TM gap above band 1 of a hexagonal photonic crystal of round rods, with plane group p6mm

Light in the plane of an infinite crystal obeys −∇²E = (2πν)² εE, for the field perpendicular to the plane, where ν is 1 over the vacuum wavelength. The cell is spanned by two unit vectors 120° apart. With centres in fractional coordinates, ε = 6 in a disc of radius 0.22 centred at (0, 0); and ε = 2 elsewhere. Bound max ν₁(k) and min ν₂(k) over the Brillouin zone.

Bounds, including that on |k|, are rounded outwards (lower ones down, upper ones up). So are the percentages that bound gap/midgap, which come from the printed bounds on ν.

Wave vectors are listed in the reciprocal basis, so exp(2πi G·r) is periodic for integers G = (h, j), and |G|² = (4/3)[h² + hj + j²]. The discs fill f = π×0.22²/(√3/2) ≈ 0.1756 of the cell. So ε has mean 2.702 and Fourier coefficients 4 × f F S, where F = 2J₁(x)/x at x = 2π|G| × radius, and S is the mean of exp(−2πi G·r) over the centres. These are the first few, with each entry calculated from unrounded values:

G | G² | x | F | S | coefficient
(1, 0) | 4/3 | 1.60 | 0.714 | 1 | 0.501
(1, 1) | 4 | 2.76 | 0.305 | 1 | 0.214
(2, 0) | 16/3 | 3.19 | 0.166 | 1 | 0.116
(2, 1) | 28/3 | 4.22 | −0.069 | 1 | −0.049
(3, 0) | 12 | 4.79 | −0.124 | 1 | −0.087
(2, 2) | 16 | 5.53 | −0.123 | 1 | −0.086
(3, 1) | 52/3 | 5.75 | −0.110 | 1 | −0.077

Write [g] for a function's matrix in the kept plane waves. Ritz's method, with [ε], gives upper bounds. By Cauchy–Schwarz, multiplication by a positive g is at least the operator that is [1/g]⁻¹ on those waves and 0 on the rest. Apply that to g = c − ε, with a constant c > 6. The omitted waves then decouple and see ε = c. So replacing [ε] by c − [1/g]⁻¹ gives lower bounds, so long as each omitted wave has |k + G|² ≥ cν².

For example, at k = (1/2, 0) keep the two waves with |k + G|² = 1/3, the next having 1. The better standing wave puts 0.1756 + 0.1253 of its square in the discs, so its Ritz value is ν² ≈ (1/3)/(0.3009×6 + 0.6991×2), and ν₁ ≤ 0.323. For ν = 0.298, c ≈ 11.26, and the replacement's larger eigenvalue is c − 1/(0.3009×0.19011 + 0.6991×0.10799) ≈ 3.724, at most |k|²/ν² ≈ 3.754. So ν₁ ≥ 0.298 there.

Symmetry and time reversal leave 1/12 of the zone, a triangle with corners Γ = (0, 0), M = (1/2, 0) and K = (1/3, 1/3). There |k| ≤ 0.6667, so c = (least omitted |G| − 0.6667)²/0.63², rounded down, serves up to ν = 0.63. Where a coarse search puts the edges:

waves | next G² | c | ν₁ at K | ν₂ at M | time
13 | 16/3 | 6.79 | [0.316, 0.339] | [0.365, 0.388] | 6 ms
43 | 52/3 | 30.8 | [0.3366, 0.3378] | [0.38572, 0.38645] | 9 ms
121 | 48 | 98.7 | [0.33753, 0.33771] | [0.38627, 0.38640] | 33 ms
349 | 388/3 | 288 | [0.337661, 0.337695] | [0.386359, 0.386383] | 0.3 s

With 349 waves, the symmetry points and corners have:

k | vacuum ν² | ν₁ | ν₂
Γ | 0, 4/3 (×6) | [0.000, 0.001] | [0.590, 0.591]
M | 1/3 (×2) | [0.311, 0.312] | [0.386, 0.387]
K | 4/9 (×3) | [0.337, 0.338] | [0.444, 0.445]

The quadratic form is convex in k. So on a triangle, the top Ritz value in the centre's lowest state is greatest at a corner, and bounds ν₁ from above. Five triangles give ν₁ ≤ 0.3616:

corners | its ν there
Γ, M, (1/6, 1/6) | 0.0272, 0.3457, 0.2007
(1/6, 1/6), (1/3, 1/12), (1/4, 1/4) | 0.2025, 0.2617, 0.2947
(1/4, 1/4), (1/3, 1/12), (1/3, 5/24) | 0.2925, 0.2631, 0.3152
(1/4, 1/4), (1/3, 5/24), K | 0.2998, 0.3136, 0.3565
(1/3, 1/12), M, K | 0.2786, 0.3198, 0.3616

For ν₂, take the lower-bound form, replace it by its tangent in k at the centre, and add a large penalty, of rank one, on its own lowest state there. The least eigenvalue is then at most ν₂², and concave in k, so it's least at a corner. Five triangles give ν₂ ≥ 0.3544:

corners | its ν there
Γ, (1/4, 0), (1/6, 1/6) | 0.5793, 0.4987, 0.4858
(1/6, 1/6), (1/3, 1/12), K | 0.4818, 0.4327, 0.3906
(1/4, 0), (1/3, 1/12), (1/6, 1/6) | 0.4996, 0.4335, 0.4901
(1/4, 0), M, (1/3, 1/12) | 0.4928, 0.3544, 0.4369
(1/3, 1/12), M, K | 0.4216, 0.3682, 0.4065

Now bisect the worst cell repeatedly, each half keeping its parent's bound if that is better.

triangles | max ν₁ ≤ | min ν₂ ≥ | gap/midgap ≥ | time
1 + 1 | 0.3912 | 0.3362 | not proved | 0.1 s
5 + 5 | 0.3616 | 0.3544 | not proved | 0.6 s
20 + 20 | 0.3383 | 0.3857 | 13.0% | 2.8 s
80 + 80 | 0.3377 | 0.3863 | 13.4% | 11 s

So 0.3377 < ν < 0.3863 has no TM mode. Conversely ν₁ ≥ 0.337661 at K and ν₂ ≤ 0.386383 at M, which encloses both edges and limits the ratio to 13.5%. Before rounding, the cutoff's uncertainty in those two levels makes up nearly all of the enclosures' combined width. Those two Ritz states hold 77% and 18% of their electric energy where ε = 6.

TE modes fill this gap: band 1 runs from 0 at Γ to above 0.418 at K.

With 151 waves and other sizes:

radius | max ν₁ | min ν₂
0.19 | [0.354, 0.356] | [0.395, 0.396]
0.21 | [0.342, 0.344] | [0.389, 0.390]
0.23 | [0.332, 0.333] | [0.382, 0.383]
0.25 | [0.323, 0.324] | [0.374, 0.375]

Raising ε anywhere lowers every frequency, so 0.356 < ν < 0.374 stays free of TM modes even if each radius errs independently by up to 0.03.